⁵²Mn in the f7/2–p3/2 shell model with a contact force, spin 0

⁵²Mn is modelled as five protons and seven neutrons outside an inert ⁴⁰Ca core, in the finite basis of the orbits 0f7/2 and 1p3/2 at ε = 0 and 2.1 MeV. They interact only through the contact force −C b³ δ(r₁ − r₂), for oscillator orbitals of length b, with C = 50 MeV. Bound E, the lowest of the 888 levels with spin I = 0.

Bounds are rounded outwards (lower ones down, upper ones up). Gaps come from the printed numbers, and each set of other percentages is rounded to sum to 100%, counting any unlisted rest.

Diagonal elements of the interaction V, in MeV:
f7/2–f7/2, J = 0…7: −2.43, −1.27, −0.58, −0.60, −0.28, −0.57, −0.14, −0.99
f7/2–p3/2, J = 2…5: −0.47, −0.52, −0.04, −0.91 (T = 0) and −0.70, 0, −0.22, 0 (T = 1)
p3/2–p3/2, J = 0…3: −1.80, −1.08, −0.36, −1.08
Between J = 0 pairs in f7/2, p3/2, V ≈ [−2.43, −0.97; −0.97, −1.80].

Average over all determinants of protons (f7/2)⁵, neutrons (f7/2)⁷. Pair counts times means of the unrounded V, isospin 0 then 1, are 19.6875·(−0.8107) + 46.3125·(−0.3474) for f7/2–f7/2. With Σε = 0, this centroid, taken without regard to spin, is −32.05.

H is the sum over 66 pairs of V + (ε₁ + ε₂)/11, whose lowest eigenvalues, with their (J, T), are at least −3.019 (0, 1), −1.595 (1, 0), −1.104 (3, 0) and −1.065 (5, 0). So E ≥ 66·(−3.019) ≥ −199.26. By Yang's bound one pair state holds at most 12·14/(2·24) = 7/2 pairs, so filling the multiplets gives E ≥ (21/2)·(−3.019) + (21/2)·(−1.595) + (49/2)·(−1.104) + (41/2)·(−1.065) ≥ −97.33.

Minimizing ⟨H⟩ over two-body density matrices that obey necessary conditions gives a lower bound. Coupled to good angular momentum, the matrix has 30 entries, with ⟨I²⟩ = 0 and ⟨T²⟩ ≥ 2. D, Q and G require ⟨O†O⟩ ≥ 0 for O = aa, a†a† and a†a, and T1 and T2 require ⟨O†O + OO†⟩ ≥ 0 for a†a†a† and a†a†a, in blocks labelled by the rank and isospin of O. Where a row's optimum clearly violates a block not yet imposed, one is named. The last row gives up isospin averaging, to fix exactly Z = 5 valence protons.
conditions | blocks, largest size | E ≥ | gap | violated eigenvalue | time
D | 12, 3 | −133.79 | 3482% | G(1, 0): −7.4 | 20 ms
DQ | 24, 3 | −131.16 | 3390% | G(1, 0): −5.0 | 30 ms
DG | 28, 4 | −41.43 | 230% | Q(5, 0): −0.053 | 40 ms
DQG | 40, 4 | −41.18 | 221% | T2(5/2, 1/2): −0.18 | 40 ms
+T1 | 58, 12 | −39.82 | 174% | T2(7/2, 1/2): −0.079 | 70 ms
+T2 | 79, 34 | −37.63 | 96% | – | 0.2 s
+sharp Z | 86, 68 | −37.44 | 90% | – | 2 s
From above, diagonalization (48,872 states, 11 s) gives −34.89. So −37.44 ≤ E ≤ −34.89 MeV, with the lower bound from the +sharp Z row, whose own certificate isn't printed. Gaps to that upper bound are shares of 2.84 MeV, the trial state's gain below the centroid.

In the trial state, the DQG certificate's squares make up its gap of 6.29 MeV (G 44%, T² 38%, Q 11%, D 7%). Of its 16 G blocks, these matter most. Listed, from unrounded values, are the lowest eigenvalue at the DQ optimum, the MeV lost if the block is dropped, its squares' value in the trial state, and the main transitions in its leading square (where that is well determined).
block | eigenvalue | loss | value | transitions
(3, 0) | −5.00 | 3.4 | 0.22 | 59% f7/2→f7/2, 34% p3/2→f7/2
(2, 0) | −2.93 | 1.6 | 0.51 | 73% p3/2→f7/2, 17% f7/2→p3/2, 6% f7/2→f7/2
(5, 0) | −2.93 | 1.4 | 0.14 | 73% f7/2→f7/2, 23% p3/2→f7/2, 4% f7/2→p3/2
(1, 1) | −2.06 | 0.96 | 0.77 | 59% p3/2→p3/2, 41% f7/2→f7/2
(3, 1) | −1.33 | 0.20 | 0.47 | 47% p3/2→p3/2, 33% f7/2→f7/2, 17% p3/2→f7/2
(1, 0) | −5.00 | 0.14 | 0.03 | –
(7, 0) | −1.64 | 0.12 | 0.03 | 100% f7/2→f7/2
(2, 1) | −0.64 | 0.11 | 0.45 | 58% p3/2→f7/2, 33% f7/2→f7/2, 5% p3/2→p3/2

The orbits' occupations (uncertified), and the number of pairs in the fullest J = 0 isotriplet:
optimum | f7/2 | p3/2 | pairs
DQ | 8.00 | 4.00 | 39.10
DQG | 10.36 | 1.64 | 3.93
+T1 | 11.06 | 0.94 | 3.70
+T2 | 11.62 | 0.38 | 3.37
diagonalization | 11.75 | 0.25 | 3.00

With ⟨H⟩ ≤ −34.89 added, the last rung proves that the lowest state has, on average, 9.65 to 12.00 nucleons in f7/2 and 0.00 to 2.35 in p3/2.